Boundary terms in a cluster bound for the t–J model on the stacked honeycomb lattice at n = 2/3

Spin-½ electrons move on an infinite three-dimensional lattice with sites A and B in each cell, and the operators c are projected so that no site is doubly occupied. Each cell's bonds, with the far end's cell offset in brackets, are of two types:
  α: A–B, B–A(1,0,0), B–A(0,1,0), with t = 1, J = 0.5
  β (between layers): A–A(0,0,1), B–B(0,0,1), with t = 0.5, J = 0.12
Each site has five bonds.

  H = Σ_bonds [−t T_ij + J(S_i·S_j − (1/4) n_i n_j)],

with T_ij = Σ_σ (c†_iσ c_jσ + h.c.), n_i = n_i↑ + n_i↓ and S_i the spin at i. There are n = 2/3 electrons per site, or 4/3 per cell, and e is the ground-state energy per site.

Take the cluster A000 B000 A001 B001 B002 A011 A101, with sites numbered 1 to 7 in that order. Sites are named by position, so B100 is site B of cell (1,0,0). Which equalities between the means of equivalent operators raise its lower bound on e most, starting from equal weights?

Bounds are rounded outwards (lower ones down, upper ones up). Gaps and percentages come from the printed numbers.

Averaging a ground state over the lattice's symmetries keeps its energy and gives equivalent terms equal means. All sites are equivalent. So if a cluster operator h has the same total coefficient, for each type of term, as one cell of H − μ Σ n_i, then 2e − (4/3)μ = ⟨h⟩, which is at least the lowest level λ of h over all sectors of particle number and Sᶻ. Each bound has its own best μ, and a cluster's means refer to a mixture of the lowest states of h with the right density. The cluster has the bonds α 12 34 46 47, β 13 24 45. Equal weights give
  h = −0.75(T_12 + T_34 + T_46 + T_47) − (1/3)(T_13 + T_24 + T_45) + 0.375(S_1·S_2 + S_3·S_4 + S_4·S_6 + S_4·S_7) − (3/32)(n_1 n_2 + n_3 n_4 + n_4 n_6 + n_4 n_7) + 0.08(S_1·S_3 + S_2·S_4 + S_4·S_5) − 0.02(n_1 n_3 + n_2 n_4 + n_4 n_5) − μ[(2/7)(n_1 + n_2 + n_3 + n_4 + n_5 + n_6 + n_7)],
and e ≥ −1.2712 at μ ≈ 0.28. The largest sector has 210 states. Some of the means that should agree are (uncertified)
  T_12 0.809, T_34 0.491, T_46 0.601;
  S_1·S_2 −0.123, S_3·S_4 −0.067, S_4·S_6 −0.144;
  n_1 n_2 0.171, n_3 n_4 0.343, n_4 n_6 0.312;
  T_13 0.515, T_24 0.239, T_45 0.258;
  S_1·S_3 −0.197, S_2·S_4 −0.023, S_4·S_5 −0.024;
  n_1 n_3 0.320, n_2 n_4 0.331, n_4 n_5 0.490;
  n_1 0.556, n_2 0.598, n_3 0.688, n_4 0.572, n_5 0.881, n_6 0.685.

Upper bounds come from trial states. Uncorrelated sites, filled at random, have energy −29/300. A Fermi sea with one fixed spin direction on each site (a net spin of 0.33 per site) gives e ≤ −0.7120. Separate rods holding 7/10 of the bonds, in matrix-product states of bond dimension 120, give e ≤ −0.7896. A gap is the distance from a lower bound to −0.7896, relative to the energy −29/300 + 0.7896 ≈ 0.6929 gained over the uncorrelated sites.

If operators F and G are equivalent in the lattice, a multiple of F − G may be added to h, and the best one forces ⟨F⟩ = ⟨G⟩. Below, operators are averaged over the permutations generated by (6 7). We write S_ij = ½ c†_i σ c_j + h.c. (σ being the Pauli matrices). For the five types of operator whose means disagree most, among simple ones on up to three orbitals, imposing just the most violated relation gives
  T_23 − T_35, with mean 0.610: e ≥ −1.2554;
  n_1 T_23 − n_4 T_35, with mean 0.517: e ≥ −1.2547;
  n_5 T_23 − n_5 T_26, with mean 0.474: e ≥ −1.2493;
  S_2·S_46 − S_3·S_12, with mean 0.465: e ≥ −1.2409;
  n_6 T_23 − n_6 T_35, with mean 0.428: e ≥ −1.2559.
Each step below makes such trials and keeps the best, reoptimizing all coefficients. An arrow is a translation, and ~ another symmetry.
step | F | G | their sites | ⟨F⟩, ⟨G⟩ before | both after | lower bound | its rise as a share of the starting gap
1 | S_2·S_46 | S_3·S_12 | B000 B001 A011 ~ A001 A000 B000 | 0.016, −0.449 | −0.008 | −1.2409 | 6.3%
2 | n_3 n_5 | n_1 n_4 | A001 B002 → A000 B001 | 0.653, 0.303 | 0.391 | −1.2160 | 5.2%
3 | S_3·S_46 | S_6·S_47 | A001 B001 A011 ~ A011 B001 A101 | −0.053, −0.385 | −0.151 | −1.2131 | 0.6%
4 | n_2 T_13 | n_3 T_24 | B000 A000 A001 ~ A001 B000 B001 | 0.342, 0.058 | 0.143 | −1.1997 | 2.8%
5 | T_12 | T_46 | A000 B000 ~ B001 A011 | 0.826, 0.499 | 0.579 | −1.1891 | 2.2%
6 | n_5 T_36 | n_2 T_67 | B002 A001 A011 ~ B000 A011 A101 | 0.472, 0.231 | 0.291 | −1.1815 | 1.6%
7 | n_5 | n_4 | B002 → B001 | 0.774, 0.598 | 0.593 | −1.1759 | 1.2%
8 | n_3 T_56 | n_6 T_35 | A001 B002 A011 ~ A011 A001 B002 | 0.203, −0.142 | 0.050 | −1.1744 | 0.3%
9 | S_4·S_6 | S_1·S_2 | B001 A011 ~ A000 B000 | −0.113, −0.273 | −0.124 | −1.1598 | 3.0%
10 | n_1 n_3 | n_4 n_5 | A000 A001 ~ B001 B002 | 0.502, 0.338 | 0.399 | −1.1516 | 1.7%
11 | S_3·S_25 | S_6·S_25 | A001 B000 B002 ~ A011 B000 B002 | 0.024, −0.084 | −0.040 | −1.1496 | 0.4%
12 | n_1 S_2·S_3 | n_4 S_5·S_6 | A000 B000 A001 ~ B001 B002 A011 | 0.023, −0.061 | −0.005 | −1.1474 | 0.5%

At step 9 the largest mismatch, 0.169 between T_23 and T_26, would have gained 0.0012, against 0.0146 for the one kept. Steps 1, 2, 3, 4, 6, 8, 11 and 12 bring in operators that h did not contain. Rounded to three decimals, the final certificate, at μ = 0.748, adds to h
  0.078(S_2·S_46 − S_3·S_12) + 0.041(n_3 n_5 − n_1 n_4) + 0.173(S_3·S_46 − S_6·S_47) + 0.275(n_2 T_13 − n_3 T_24) + 0.437(T_12 − T_46) + 0.029(n_5 T_36 − n_2 T_67) + 0.292(n_5 − n_4) − 0.002(n_3 T_56 − n_6 T_35) + 0.307(S_4·S_6 − S_1·S_2) + 0.201(n_1 n_3 − n_4 n_5) + 0.053(S_3·S_25 − S_6·S_25) + 0.093(n_1 S_2·S_3 − n_4 S_5·S_6).
With 0, 1, 2, … electrons the lowest levels are about 0.00, −2.01, −2.96, −3.292, −3.293, −3.292, −3.292, −2.62. The proved minimum gives e ≥ [−3.2926 + 0.748 × 4/3]/2 ≥ −1.1477. A separate certificate, not shown, has less rounded coefficients, and its own minimum over all particle numbers gives −1.1474.

Optimizing the weights of H's terms imposes 17 relations and gives −1.1389. Whole families add to that:
family | more relations | lower bound | share of that gap closed
+ S_k·S_ij | 41 | −1.1249 | 4.0%
+ n_k T_ij | 41 | −1.1286 | 2.9%
+ n_k S_i·S_j | 41 | −1.1298 | 2.6%
+ S_i·S_j | 5 | −1.1338 | 1.5%
+ T_ij | 5 | −1.1376 | 0.4%
+ n_k n_i n_j | 13 | −1.1377 | 0.3%
+ n_i n_j | 5 | −1.1380 | 0.3%
+ the families on up to two orbitals together | 15 | −1.1318 | 2.0%
The single families' largest mismatches at the optimized weights are S_4·S_13 −0.023 against S_2·S_13 −0.163; n_1 T_23 0.117 against n_4 T_26 −0.068; n_5 S_3·S_6 −0.051 against n_5 S_6·S_7 −0.110; S_1·S_4 −0.004 against S_2·S_3 −0.099; T_23 0.191 against T_26 −0.048; n_1 n_2 n_4 0.241 against n_1 n_2 n_3 0.214; n_1 n_4 0.442 against n_2 n_3 0.413.

The gap 0.3422 of the bound −1.1318 splits among the terms of H by the difference of their uncertified means:
term | coefficient per site | mean in the bound | in the best trial state | part of the gap
T_ij on α bonds | −1.5 | 0.5295 | 0.3802 | 0.224
S_i·S_j on α bonds | 0.75 | −0.1393 | −0.0845 | 0.041
T_ij on β bonds | −0.5 | 0.2896 | 0.1229 | 0.083
Three smaller terms, not listed, make up −0.006.

Result: −1.1249 ≤ e ≤ −0.7896, a gap of 48%. The lower bound comes from adding the family S_k·S_ij, by a separate certificate that is not shown. The best mean-field energy found, −0.7120, is too high by 0.0776 to 0.4129.